Boundary terms in a cluster bound for the spinless t–V model on the square lattice of columnar dimers at n = 1/2

Spinless fermions move on an infinite two-dimensional lattice with sites A and B in each cell. Each cell's bonds, with the far end's cell offset in brackets, are of three types:
  α (dimers): A–B, with t = 1, V = 3
  β (between dimers): B–A(1,0), with t = 0.5, V = 1.5
  γ (between dimers): A–A(0,1), B–B(0,1), with t = 0.5, V = 1.5
Each site has four bonds.

  H = Σ_bonds [−t T_ij + V q_i q_j],

with T_ij = c†_i c_j + h.c. and q_i = n_i − ½. There are n = 1/2 fermions per site, or 1 per cell, and e is the ground-state energy per site.

Take the cluster A00 B00 A01 B01 A02 B02 A10 A11 A12, with sites numbered 1 to 9 in that order. Sites are named by position, so B10 is site B of cell (1,0). Which equalities between the means of equivalent operators raise its lower bound on e most, once the weights of H's own terms are optimized?

Bounds are rounded outwards (lower ones down, upper ones up). Gaps and percentages come from the printed numbers.

Averaging a ground state over the lattice's symmetries keeps its energy and gives equivalent terms equal means. All sites are equivalent. So if a cluster operator h has the same total coefficient, for each type of term, as one cell of H, then 2e = ⟨h⟩, which is at least the lowest level λ of h over all sectors of particle number. Particle–hole symmetry makes a chemical potential unnecessary. A cluster's means refer to the lowest state of h, or to a mixture if there are several. The cluster has the bonds α 12 34 56, β 27 48 69, γ 13 24 35 46 78 89. Equal weights give
  h = −(1/3)(T_12 + T_34 + T_56) − (1/6)(T_13 + T_24 + T_27 + T_35 + T_46 + T_48 + T_69 + T_78 + T_89) + (q_1 q_2 + q_3 q_4 + q_5 q_6) + 0.5(q_1 q_3 + q_2 q_4 + q_2 q_7 + q_3 q_5 + q_4 q_6 + q_4 q_8 + q_6 q_9 + q_7 q_8 + q_8 q_9),
and e ≥ −1.21326. The largest sector has 126 states. Some of the means that should agree are (uncertified)
  T_12 0.717, T_34 0.616;
  T_27 0.250, T_48 0.197;
  T_13 0.126, T_24 0.057, T_78 0.440;
  q_1 q_3 −0.143, q_2 q_4 −0.135, q_7 q_8 −0.203.
The optimized weights round to
  h = −0.48(T_12 + T_56)/2 − 0.52 T_34 − 0.18(T_27 + T_69)/2 − 0.32 T_48 − 0.33(T_13 + T_35)/2 − 0.63(T_24 + T_46)/2 − 0.04(T_78 + T_89)/2 + 0.74(q_1 q_2 + q_5 q_6)/2 + 2.26 q_3 q_4 + 0.85(q_2 q_7 + q_6 q_9)/2 + 0.65 q_4 q_8 − 0.06(q_1 q_3 + q_3 q_5)/2 + 3.61(q_2 q_4 + q_4 q_6)/2 − 0.55(q_7 q_8 + q_8 q_9)/2.
With 0, 1, 2, … fermions the lowest levels are about 1.87, −1.62, −1.92, −2.254, −2.267, −2.267, −2.254, −1.92, −1.62, 1.87. The proved minimum gives e ≥ −2.26691/2 ≥ −1.13346. A separate certificate, not shown, has less rounded coefficients, and its own minimum over all particle numbers gives −1.13345.

Upper bounds come from trial states. Uncorrelated sites, filled at random, have energy 0. A Hartree–Fock state in a doubled cell (densities that differ by up to 0.88 on equivalent sites) gives e ≤ −1.09867. Separate strips holding 7/8 of the bonds, in matrix-product states of bond dimension 50, give e ≤ −1.08162. A gap is the distance from a lower bound to −1.09867, relative to the energy 1.09867 gained over the uncorrelated sites.

If operators F and G are equivalent in the lattice, a multiple of F − G may be added to h, and the best one forces ⟨F⟩ = ⟨G⟩. Below, operators are averaged over the permutations generated by (1 5)(2 6)(7 9). For the five types of operator whose means disagree most, among simple ones on up to three orbitals, imposing just the most violated relation gives
  T_37 − T_18, with mean 0.167: e ≥ −1.12915;
  q_3 T_15 − q_8 T_79, with mean 0.055: e ≥ −1.13145;
  q_4 T_79 − q_8 T_26, with mean 0.043: e ≥ −1.13172;
  q_7 T_26 − q_2 T_79, with mean 0.037: e ≥ −1.13195;
  q_1 T_28 − q_3 T_47, with mean 0.021: e ≥ −1.13021.
Each step below makes such trials and keeps the best, reoptimizing all coefficients. An arrow is a translation, and ~ another symmetry.
step | F | G | their sites | ⟨F⟩, ⟨G⟩ before | both after | lower bound | its rise as a share of the starting gap
1 | T_37 | T_18 | A01 A10 ~ A00 A11 | −0.130, −0.297 | −0.135 | −1.12915 | 12%
2 | q_1 T_38 | q_3 T_17 | A00 A01 A11 ~ A01 A00 A10 | 0.017, −0.004 | 0.015 | −1.12801 | 3.3%
3 | q_2 q_8 | q_4 q_7 | B00 A11 ~ B01 A10 | 0.178, 0.168 | 0.172 | −1.12582 | 6.3%
4 | q_4 T_79 | q_8 T_26 | B01 A10 A12 ~ A11 B00 B02 | 0.034, 0.006 | 0.010 | −1.12523 | 1.7%
5 | q_8 T_17 | q_7 T_38 | A11 A00 A10 ~ A10 A01 A11 | 0.020, 0.012 | 0.012 | −1.12498 | 0.7%
6 | q_4 T_38 | q_2 T_17 | B01 A01 A11 → B00 A00 A10 | −0.049, −0.053 | −0.049 | −1.12465 | 0.9%
7 | q_8 T_47 | q_4 T_28 | A11 B01 A10 ~ B01 B00 A11 | −0.011, −0.015 | −0.012 | −1.12446 | 0.5%
8 | q_1 T_28 | q_3 T_47 | A00 B00 A11 ~ A01 B01 A10 | 0.036, 0.032 | 0.032 | −1.12423 | 0.7%
9 | q_2 q_3 | q_1 q_4 | B00 A01 ~ A00 B01 | 0.173, 0.170 | 0.171 | −1.12372 | 1.5%

At step 3 the largest mismatch, 0.040 between q_4 T_26 and q_8 T_79, would have gained 0.00076, against 0.00219 for the one kept.

Optimizing the weights of H's terms imposes 8 relations and gives −1.13345. Whole families add to that:
family | more relations | lower bound | share of that gap closed
+ q_k T_ij | 24 | −1.12554 | 23%
+ q_i q_j | 6 | −1.12558 | 23%
+ T_ij | 1 | −1.12915 | 12%
+ the families on up to two orbitals together | 7 | −1.12471 | 25%
+ the families on up to three orbitals together | 31 | −1.12138 | 35%
The single families' largest mismatches at the optimized weights are q_3 T_15 −0.004 against q_8 T_79 −0.059; q_3 q_7 −0.172 against q_1 q_8 −0.191; T_37 −0.130 against T_18 −0.297.
The last row took 2 s from a warm start, and the nine chosen relations reach 81% of its gain over their starting point.

The gap 0.02271 of the best bound splits among the terms of H by the difference of their uncertified means:
term | coefficient per site | mean in the bound | in the best trial state | part of the gap
T_ij on α bonds | −0.5 | 0.4768 | 0.4025 | 0.037
q_i q_j on α bonds | 1.5 | −0.2250 | −0.2344 | −0.014
T_ij on β bonds | −0.25 | 0.2489 | 0.1428 | 0.027
q_i q_j on β bonds | 0.75 | −0.1883 | −0.1990 | −0.008
T_ij on γ bonds | −0.5 | 0.1484 | 0.1279 | 0.010
q_i q_j on γ bonds | 1.5 | −0.1786 | −0.1980 | −0.029

Result: −1.12138 ≤ e ≤ −1.09867, a gap of 2.1%. The lower bound comes from adding the families on up to three orbitals together, by a separate certificate that is not shown.